Frustrating spins 1/2 on a 10-site fragment of the face-centred cubic lattice

All 10 sites have spin s = 1/2. H = Σ J Sᵢ·Sⱼ over 21 bonds:
J = 4 on 3–4, 4–6, 5–7, 7–8
J = 1 on 1–4, 2–4, 3–7, 4–5, 4–8, 6–7, 7–9, 7–10
J = x on 1–2, 1–3, 2–6, 3–6, 4–7, 5–8, 5–9, 8–10, 9–10
As x rises from 0, bound the first point x* at which the ground state's total spin changes.

Bounds are rounded outwards (lower ones down, upper ones up), and the intercepts and slopes of the states' lines are rounded up. Percentages come from the printed bounds.

Write H = A + xB. For x ≤ 0, Lieb–Mattis applies to the sublattices {1,2,3,5,6,8,9,10} and {4,7}, of spins 8×1/2 = 4 and 2×1/2 = 1, so S = 3. Let E be the lowest energy with S = 3, and F that of the other 5 sectors. Certified diagonalization (<0.1 s) gives, at x = 0:
S | multiplets | energy ≥ | slope ⟨B⟩ ≤
0 | 42 | −8.284 | 1.264
1 | 90 | −8.622 | 1.428
2 | 75 | −8.853 | 1.725
3 | 35 | −9.080 | 2.013
4 | 9 | −2.242 | 2.151
5 | 1 | 5.999 | 2.251

Split B into solvable pieces, with S(…) summing spins:
  S(1,6)·S(2,3) ≥ −1×(1 + 1) = −2; likewise S(5,10)·S(8,9)
  S₄·S₇ ≥ −(1/2)×(1/2 + 1) = −0.75
So B ≥ −2×2 − 0.75 = −4.75. By Weyl, F ≥ −8.853 − 4.75x while E's state at x = 0 gives E ≤ −9.079 + 2.013x, so x* ≥ 0.226/6.763 ≥ 0.0334.

E and F are concave, so they lie above their chords and below their states' lines ⟨A⟩ + x⟨B⟩. The spin holds while one of E's lines is under F's chords, and has changed once one of F's lines is under E's chords. A coarse scan first finds the spin changed at x = 0.5, so start there.
x = 0.5: E ≥ −8.083 with line −9.069 + 1.975x, and F ≥ −8.939 (S = 1) with line −8.425 − 1.027x.
  −9.079 + 2.013x minus F's chord is −0.226 at 0 and 0.8665 at 0.5, so x* ≥ 0.5×0.226/1.0925 ≥ 0.10.
  −8.425 − 1.027x minus E's chord is 0.655 at 0 and −0.8555 at 0.5, so x* ≤ 0.5×0.655/1.5105 ≤ 0.22.
x = 0.15: E ≥ −8.779 with line −9.078 + 2.002x, and F ≥ −8.686 (S = 2) with line −8.766 + 0.542x.
  [0, 0.15] is safe: at worst, at 0.15, −8.777 < −8.686.
  −9.078 + 2.002x minus F's chord is −0.0917 at 0.15 and 0.862 at 0.5, so x* ≥ 0.15 + 0.35×0.0917/0.9537 ≥ 0.183.
  −8.766 + 0.542x minus E's chord is 0.0943 at 0.15 and −0.412 at 0.5, so x* ≤ 0.15 + 0.35×0.0943/0.5063 ≤ 0.216.
x = 0.23: E ≥ −8.619 with line −9.077 + 1.996x, and F ≥ −8.674 (S = 1) with line −8.457 − 0.937x.
  −9.077 + 1.996x minus F's chord is −0.0916 at 0.15 and 0.05608 at 0.23, so x* ≥ 0.15 + 0.08×0.0916/0.14768 ≥ 0.199.
  −8.457 − 0.937x minus E's chord is 0.18145 at 0.15 and −0.05351 at 0.23, so x* ≤ 0.15 + 0.08×0.18145/0.23496 ≤ 0.212.
x = 0.205: E ≥ −8.6682 with line −9.0777 + 1.9979x, and F ≥ −8.6559 (S = 2) with line −8.7645 + 0.5301x.
  [0.15, 0.205] is safe: at worst, at 0.205, −8.668 < −8.656.
  −9.0777 + 1.9979x minus F's chord is −0.0122305 at 0.205 and 0.055817 at 0.23, so x* ≥ 0.205 + 0.025×0.0122305/0.0680475 ≥ 0.2094.
  −8.457 − 0.937x minus E's chord is 0.019115 at 0.205 and −0.05351 at 0.23, so x* ≤ 0.205 + 0.025×0.019115/0.072625 ≤ 0.2116.
x = 0.213: E ≥ −8.6522 with line −9.0775 + 1.9973x, and F ≥ −8.6576 (S = 1) with line −8.459 − 0.9315x.
  −9.0777 + 1.9979x minus F's chord is −0.0122305 at 0.205 and 0.0054527 at 0.213, so x* ≥ 0.205 + 0.008×0.0122305/0.0176832 ≥ 0.2105.
  −8.459 − 0.9315x minus E's chord is 0.0182425 at 0.205 and −0.0052095 at 0.213, so x* ≤ 0.205 + 0.008×0.0182425/0.023452 ≤ 0.2113.
x = 0.211: E ≥ −8.6562 with line −9.0776 + 1.9974x, and F ≥ −8.6557 (S = 1) with line −8.4592 − 0.9308x.
  [0.205, 0.211] is safe: at worst, at 0.211, −8.6561 < −8.6557.
  −9.0776 + 1.9974x minus F's chord is −0.0004486 at 0.211 and 0.0054462 at 0.213, so x* ≥ 0.211 + 0.002×0.0004486/0.0058948 ≥ 0.2111.

So 0.2111 ≤ x* ≤ 0.2113. The width is 0.095% of the lower end, and Weyl's bound reached 16% of that end. To first order in x, S = 1 would cross at (−8.622 + 9.08)/(2.013 − 1.428) ≈ 0.783. Classical spins start to cant near 0.325. Further diagonalization finds a ground state with S = 1 at x = 0.212, 0.5, 1, 1.5 and 2; S = 0 at x = 3, 5 and 10.